OHe⁹⁺ at a bond length of 1.5, 3dπ state: a lower bound for an excited state, by cutting at its nodes

An electron moves around two fixed nuclei on the z axis: A, of charge 8, at z = −0.75, and B, of charge 2, at z = 0.75. Its distances are a from A and b from B. In atomic units, without the constant Coulomb energy between A and B,
  H = −∇²/2 + V, with V = −8/a − 2/b.
Use the prolate spheroidal coordinates λ = 2(a + b)/3 and μ = 2(a − b)/3, and let p = λ² − μ², so that λ ≥ 1, −1 ≤ μ ≤ 1 and V = 8μ/p − 40λ/(3p). The eigenfunctions with angular momentum 1 about the axis can be taken to be (x + iy) times a function of λ times a function of μ. E is the energy of the one with no nodes in λ and one node in μ, named here by its united-atom limit. Numerically, E ≈ −5.10686 (computed). The task is to prove E ≥ −5.11 without a basis set.

With the factor x + iy taken out, 1.125p(H + 5.11) acts as the sum of
  L = −(λ² − 1)∂²/∂λ² − 4λ∂/∂λ + 5.74875λ² − 15λ and
  M = −(1 − μ²)∂²/∂μ² + 4μ∂/∂μ + 9μ − 5.74875μ².
Let F be L's eigenvalue with no nodes, and G be M's with one node. If −5.11 is replaced by a higher energy, F + G falls, because p > 0, and it vanishes at E. So the claim is that F + G ≥ 0. Numerically F ≈ −2.40727 and G ≈ 2.41560, so the two lower bounds can afford to lose 0.00833 between them.

To bound an eigenvalue with n nodes, cut the range at any n points. Vanishing there is n conditions, so by the min–max principle the eigenvalue is at least the lowest of the pieces' own lowest eigenvalues, for functions that vanish at the cuts. Nothing is lost if the cuts are at the true nodes. By Barta's inequality, a piece's lowest eigenvalue is at least the infimum of w = Lφ/φ, or Mφ/φ, for any smooth φ that is positive inside it. Take φ to be exp(−S) times a factor that vanishes at the cuts, with separate coefficients in S on each piece. Each round works on one variable, and first tries moving its cuts, if any are free to move. If there are none, or that wins back too little of the loss, it adds a term instead. The terms to try are drawn at random from a short list, with some constants sized from the computed mean of λ. They are judged by the total over the pieces, since moving the cuts can share out a gain. Optimized values are only computed. The losses come from the printed numbers, as does the final percentage, which is rounded up.

λ needs no cut.
On λ ≥ 1, with φ = exp(−αλ),
  w = −α²(λ² − 1) + (4α − 15)λ + 5.74875λ².
The best choice is α ≈ 1.87, for which inf w ≈ −2.78.

First cut μ at the node of the united atom's spherical harmonic, μ = 0.
On −1 ≤ μ ≤ 0, with φ = −μ exp(−αμ),
  w = 2α(1 − μ²)/μ + 4 − α²(1 − μ²) + (9 − 4α)μ − 5.74875μ².
The best choice is α ≈ 0.000, for which inf w ≈ −10.7.
On 0 ≤ μ ≤ 1, with φ = μ exp(−αμ),
  w = 2α(1 − μ²)/μ + 4 − α²(1 − μ²) + (9 − 4α)μ − 5.74875μ².
The best choice is α ≈ 0.133, for which inf w ≈ 6.7.

Round 1. The bounds lose 0.37 on F and 13 on G, so work on G. The lowest piece is −1 ≤ μ ≤ 0. A piece's level rises as it shrinks, so adjust the cut numerically, towards equal bounds. Rounded, the new cut is at μ = −0.54, and inf w on the pieces is 0.05 and −0.25.

Round 2. The bounds lose 0.37 on F and 2.7 on G, so work on G. An attempt to move the cut gains little. The piece whose bound is furthest below its own computed level is −0.54 ≤ μ ≤ 1, where the best S is about 1.525μ, for which w is 2.6, 3.3, 3.2, 2.0 and 0.4 at μ = −0.5, −0.1, 0.2, 0.6 and 0.9. Try another term in S:
  term | inf w on each piece
  μ³ | 0.91, 1.52
  ln(2 + μ) | 0.91, 2.37
  1/(2 − μ) | 0.97, 2.75
  μ⁴ | 0.88, 2.21
  ln(2 − μ) | 0.96, 2.80
Keep ln(2 − μ), which has the highest total, so that S = αμ + β ln(2 − μ).

Round 3. The bounds lose 0.37 on F and 1.5 on G, so work on G. The lowest piece is −1 ≤ μ ≤ −0.54. A piece's level rises as it shrinks, so adjust the cut numerically, towards equal bounds. Rounded, the new cut is at μ = −0.584, and inf w on the pieces is 2.388 and 2.379.

Round 4. The bounds lose 0.37 on F and 0.037 on G, so work on F. The best S is about 1.87λ, for which w is −2.05, −2.72, −1.89, 11.64 and 90.33 at λ = 1.1, 1.5, 2.3, 4.2 and 8.1. Try another term in S:
  term | inf w
  ln(λ) | −2.461
  1/(3 + λ) | −2.451
  λ³ | not tried, as it would send w to −∞ for large λ
Keep 1/(3 + λ), so that S = αλ + β/(3 + λ).

Round 5. The bounds lose 0.044 on F and 0.037 on G, so work on F. The best S is about 2.3463λ + 9.6/(3 + λ), for which w is −2.336, −2.450, −2.332, −2.145 and −2.377 at λ = 1.1, 1.5, 2.3, 4.2 and 8.1. Try another term in S:
  term | inf w
  1/λ | −2.41409
  λ² | not tried, as it would send w to −∞ for large λ
  ln(3 + λ) | −2.41254
  1/(1 + λ) | −2.40818
Keep 1/(1 + λ), so that S = αλ + β/(3 + λ) + γ/(1 + λ).

Round 6. The bounds lose 0.00091 on F and 0.037 on G, so work on G. An attempt to move the cut gains little. The piece whose bound is furthest below its own computed level is −0.584 ≤ μ ≤ 1, where the best S is about 2.5659μ + 2.05 ln(2 − μ), for which w is 2.390, 2.394, 2.381, 2.458 and 3.105 at μ = −0.5, −0.2, 0.2, 0.6 and 0.9. Try another term in S:
  term | inf w on each piece
  μ⁴ | 2.3890, 2.3801
  1/(2 − μ) | 2.3891, 2.4157
  1/(2 + μ) | 2.3890, 2.3963
  μ³ | 2.3891, 2.3968
Keep 1/(2 − μ), which has the highest total, so that S = αμ + β ln(2 − μ) + γ/(2 − μ).

Round 7. The bounds lose 0.00091 on F and 0.027 on G, so work on G. The lowest piece is −1 ≤ μ ≤ −0.584. A piece's level rises as it shrinks, so adjust the cut numerically, towards equal bounds. Rounded, the new cut is at μ = −0.5846, and inf w on the pieces is 2.4108 and 2.4103.

The bounds are now about −2.40818 and 2.41025, whose sum is safely positive. So it is enough to prove F ≥ −2.409 and G ≥ 2.409. On each piece, try subsets of the terms, and keep the fewest that leave room for rounding. Round their coefficients one at a time, optimizing the rest again. With these rounded coefficients, each piece's inequality is one for a polynomial on an interval, and is proved by Bernstein subdivision:
  λ ≥ 1: φ = exp(−S) with S = 2.303λ + 5.7/(3 + λ) + 0.94/(1 + λ) gives w ≥ −2.409
  −1 ≤ μ ≤ −0.5846: φ = (−0.5846 − μ) exp(−S) with S = 2.55μ + 2 ln(2 − μ) gives w ≥ 2.409
  −0.5846 ≤ μ ≤ 1: φ = (0.5846 + μ) exp(−S) with S = 2.777μ + 2.95 ln(2 − μ) + 1/(2 − μ) gives w ≥ 2.409
Hence F + G ≥ 0, and E ≥ −5.11, which is within 0.062% of the computed E.